Testing the textbook uncertainty estimate for a Coulomb-plus-quadratic potential in two dimensions

(a) A particle in two dimensions has H = −∇² + V with V = r²/2 − 4/r (ħ²/2m = 1). E₀ is its lowest energy with angular momentum ℓ = 2. The kinetic energy here is at least 9/⟨r²⟩. Let C be the minimum over s > 0 of F = 9/s² + V(s). Prove or refute the claim E₀ ≥ C.
(b) As in (a), with V = r²/2 − 6/r.
(c) As in (a), with V = r²/2 − 10/r.

Bounds, including those on C, are rounded outwards (lower ones down, upper ones up). Gaps and percentages come from the rounded numbers as printed.

(a) Writing ψ = r²e^(2iθ)f(r) makes f a radial function in 6 dimensions, with ∇²f = f″ + 5f′/r and weight r⁵.

Jensen's inequality would settle it if V were convex in r², but −4/r is concave in it. Here F = s²/2 − 4/s + 9/s², and
  s²(F − 13/6) = s⁴/2 − 13s²/6 − 4s + 9 = (s − 9/5)²(s²/2 + 9s/5 + 4559/1800) + (289/1800)(s − 189/85)² ≥ 0
while F(7/4) = 49/32 − 16/7 + 144/49 = 3425/1568 < 2.185. So C is at most that, and at least 13/6 > 2.166.

The state f = e^(−a²r²/2) has ⟨rⁿ⁺²⟩/⟨rⁿ⟩ = (n + 6)/(2a²) and ⟨r⟩ = 15√π/(16a), and kinetic energy 3a². So ⟨H⟩ = 3a² + 3/(2a²) − 3√π·a/2, which has a minimum near a = 0.978, and a = 1 gives E₀ ≤ 3 + 3/2 − 3√π/2 = 9/2 − 3√π/2 < 1.842. That is less than C, so the claim is false.

A valid lower bound. For real W(r), integrating ‖f′ + Wf‖² by parts gives H = A†A + U, with A = d/dr + W and U = V + div W − W², where div W = W′ + 5W/r (it is enough to treat f that vanish near r = 0). As A†A ≥ 0, E₀ ≥ inf U, and a number lies under U if the difference can be written with no negative term. With W = br + a, U = (1/2 − b²)r² − 2abr + 6b − a² + (5a − 4)/r, and inf U is largest near a = 0.800 and b = 0.515. For W = r/2 + 4/5,
  div W = 3 + 4/r and W² = r²/4 + 4r/5 + 16/25
  U = r²/4 − 4r/5 + 59/25
  U − 43/25 = r²/4 − 4r/5 + 16/25 = (1/4)(r − 8/5)² ≥ 0
so E₀ ≥ 43/25 = 1.72.

So 1.720 ≤ E₀ ≤ 1.842, a gap of 4.2% of the kinetic energy (2.91). Numerically (uncertified) E₀ ≈ 1.8002. On the same scale the lower bound misses it by 2.8%, and the upper by 1.4%. C ≈ 2.1753 lies above the numerical E₀ by 13% of that scale.

(b) Jensen's inequality would settle it if V were convex in r², but −6/r is concave in it. Here F = s²/2 − 6/s + 9/s², and
  s²(F − 1) = s⁴/2 − s² − 6s + 9 = (1/2)(s² − 8/3)² + (5/3)(s − 9/5)² + 2/45 ≥ 0
while F(5/3) = 25/18 − 18/5 + 81/25 = 463/450 < 1.029. So C is at most that, and at least 1.

The state f = e^(−a²r²/2) has ⟨rⁿ⁺²⟩/⟨rⁿ⟩ = (n + 6)/(2a²) and ⟨r⟩ = 15√π/(16a), and kinetic energy 3a². So ⟨H⟩ = 3a² + 3/(2a²) − 9√π·a/4, which has a minimum near a = 1.07, and a = 1 gives E₀ ≤ 3 + 3/2 − 9√π/4 = 9/2 − 9√π/4 < 0.512. That is less than C, so the claim is false.

A valid lower bound. With W = br + a, U = (1/2 − b²)r² − 2abr + 6b − a² + (5a − 6)/r, and inf U is largest near a = 1.20 and b = 0.425. For W = 2r/5 + 6/5,
  div W = 12/5 + 6/r and W² = 4r²/25 + 24r/25 + 36/25
  U = 17r²/50 − 24r/25 + 24/25
  U − 24/85 = 17r²/50 − 24r/25 + 288/425 = (17/50)(r − 24/17)² ≥ 0
so E₀ ≥ 24/85 > 0.282.

So 0.282 ≤ E₀ ≤ 0.512, a gap of 6.5% of the kinetic energy (3.55). Numerically (uncertified) E₀ ≈ 0.3869. On the same scale the lower bound misses it by 3.0%, and the upper by 3.5%. C ≈ 1.0285 lies above the numerical E₀ by 18% of that scale.

(c) Jensen's inequality would settle it if V were convex in r², but −10/r is concave in it. Here F = s²/2 − 10/s + 9/s², and
  s²(F + 63/40) = s⁴/2 + 63s²/40 − 10s + 9 = (1/2)(s² − 2)² + (25/7)(s − 7/5)² + s²/280 ≥ 0
while F(3/2) = 9/8 − 20/3 + 4 = −37/24 < −1.541. So C is at most that, and at least −63/40 = −1.575.

The state f = e^(−ar) has ⟨rⁿ⁺¹⟩/⟨rⁿ⟩ = (n + 6)/(2a), and kinetic energy a². So ⟨H⟩ = a² + 21/(4a²) − 4a, which has a minimum near a = 2.39, and a = 5/2 gives E₀ ≤ 25/4 + 21/25 − 10 = −291/100 = −2.91. That is less than C, so the claim is false.

A valid lower bound. With W = kr + b + a/r, U = (1/2 − k²)r² − 2bkr − 2ak − b² + 6k + (−2ab + 5b − 10)/r + (4a − a²)/r², and inf U is largest near a = 0.0735, b = 1.79 and k = 0.402. For W = 2r/5 + 179/100 + 9/(125r),
  div W = 12/5 + 179/(20r) + 36/(125r²) and W² = 4r²/25 + 179r/125 + 32617/10000 + 1611/(6250r) + 81/(15625r²)
  U = 17r²/50 − 179r/125 − 8617/10000 − 16347/(12500r) + 4419/(15625r²)
  r²(U + 1497/500) = 17r⁴/50 − 179r³/125 + 21323r²/10000 − 16347r/12500 + 4419/15625 = (r − 3/5)²[(17/50)(r − 128/85)² + 73/8500] + (3/2000)(r − 6/5)² ≥ 0
so E₀ ≥ −1497/500 = −2.994.

So −2.994 ≤ E₀ ≤ −2.910, a gap of 1.5% of the kinetic energy (5.59). Numerically (uncertified) E₀ ≈ −2.9696. On the same scale the lower bound misses it by 0.44%, and the upper by 1.1%. C ≈ −1.5712 lies above the numerical E₀ by 25% of that scale.